Anharmonic zero-point energy of CdH₂

In dimensionless normal coordinates q ∈ ℝ⁴, without rotational and Coriolis terms, model CdH₂ by H = Σωᵢ(pᵢ² + qᵢ²)/2 + V₃ + V₄ + 0.5Σqᵢ⁶, with pᵢ = −i∂ᵢ. In cm⁻¹, ω₁ = 1811 (Cd–H stretch), ω₂ = 1793 (Cd–H stretch), ω₃ = 638 (bend) and ω₄ = 638 (bend), and

V₃ = −129q₁³ − 356q₁q₂² + 76(q₁q₃² + q₁q₄²),
V₄ = 12(q₁⁴ + q₂⁴) + 67q₁²q₂² − 30(q₁²q₃² + q₁²q₄²) − 36(q₂²q₃² + q₂²q₄²) − 0.84(q₃⁴ + q₄⁴) − 1.7q₃²q₄².

These are the leading terms, rounded, of a fit to B3LYP/def2-TZVPP gradients, and the sextic wall is added by hand. Bound the lowest eigenvalue E. All claims are about this model, not about experiment.

Bounds, including any figure marked "at least", are rounded outwards (lower ones down, upper ones up), and the threshold for t is rounded up. Widths and percentages come from the printed numbers.

The wall is needed. Without it, the potential along q = t(0, 0, 1, 0) is 319t² − 0.84t⁴, negative beyond t = 19.5, so a wave packet moved out there has arbitrarily low energy.

The harmonic ground state has energy 2440, plus ¾(24 − 1.68) + ¼(67 − 60 − 72 − 1.7) = 0.065 from V₄ and 3.75 from the wall. So E ≤ 2443.815. At second order, V₃'s mean slopes lower this by 295.5²/3622 = 24.11, and its three-quantum states by 9.10 (5.87 from q₁q₂²). The result, 2410.61, is no bound.

For polynomials Wᵢ(q), ‖(∂ᵢ + Wᵢ)ψ‖² ≥ 0 says that pᵢ² ≥ ∂ᵢWᵢ − Wᵢ². So E ≥ L if the potential plus Σωᵢ(∂ᵢWᵢ − Wᵢ²)/2 − L is a sum of squares. A semidefinite program finds W and Gram matrices of sizes 10, 6, 6, 2, 6, 2, 2 and 1, which are then made exact and checked. The slack is the distance from L to the best upper bound, 2411.75, relative to the 32.1 by which the harmonic state lies above that.

terms in Wᵢ | coefficients | L | slack | time
linear | 5 | 1374.0 | 3230% | 200 ms
linear, and qᵢ², qᵢ³ | 10 | 2169.7 | 754% | 300 ms
any quadratic (without qᵢ³) | 12 | 1975.6 | 1360% | 100 ms
cubic in qᵢ and one other mode | 28 | 2404.8 | 22% | 100 ms
any cubic | 28 | 2404.8 | 22% | 100 ms

Ritz's method gives E ≤ 2419.95 with up to 2 quanta (15 states), 2411.84 with up to 4 quanta (70 states) and 2411.75 with up to 6 quanta (210 states). Up to 14 quanta change none of these digits.

The last certificate's largest terms are

W₁ ≈ 0.995q₁ − 0.115 − 0.07q₁² − 0.065q₂² + 0.022q₃²
W₂ ≈ 0.995q₂ − 0.128q₁q₂ − 0.011q₂q₃² − 0.011q₂q₄² + 0.008q₁²q₂
W₃ ≈ 0.978q₃ + 0.057q₁q₃ − 0.024q₂²q₃ − 0.024q₁²q₃ − 0.002q₃q₄²
W₄ ≈ 0.978q₄ + 0.057q₁q₄ − 0.024q₂²q₄ − 0.024q₁²q₄ − 0.002q₃²q₄

To first order, −356q₁q₂² calls for 2·(−356)/5397 = −0.13 as the coefficient of q₁q₂ in W₂; the optimum has −0.13. The dual program is a relaxation: it minimizes the energy over moments of q that obey just these inequalities. The next table gives the fall in L when one Wᵢ alone is kept linear, and uncertified moments for linear W / cubic W / the best Ritz state.

mode | loss | ⟨q⟩ | ⟨q²⟩ | ⟨q⁴⟩
1 (1811) | 110 | 0.091 / 0.163 / 0.160 | 0.712 / 0.545 / 0.538 | 11.24 / 0.77 / 0.89
2 (1793) | 200 | 0 | 1.032 / 0.518 / 0.512 | 24.13 / 0.69 / 0.79
3 (638) | 1.2 | 0 | 1.051 / 0.522 / 0.518 | 25.03 / 0.83 / 0.80
4 (638) | 1.2 | 0 | 1.051 / 0.522 / 0.518 | 25.03 / 0.83 / 0.80

Of the first row's slack, the second row (one-mode terms) removes 77%, and the fourth (those and pairs of modes) 99.33%. For this model of CdH₂, 2404.8 ≤ E ≤ 2411.75, a width of 0.29% of E. The harmonic value 2440 is too high by at least 28, and the second-order one is not excluded. With the wall raised from 0.5, the same methods give [2412.0, 2420.2] (width 8.2) at 1.5 and [2430, 2447] (width 17) at 5.

Gaps and ratios use the printed bounds unless stated. Intermediate decimals and uncertified values are each rounded from full precision, but the second-order result uses the printed terms. The final lower bound is the row 'any cubic', and needs its whole certificate, not just the terms printed.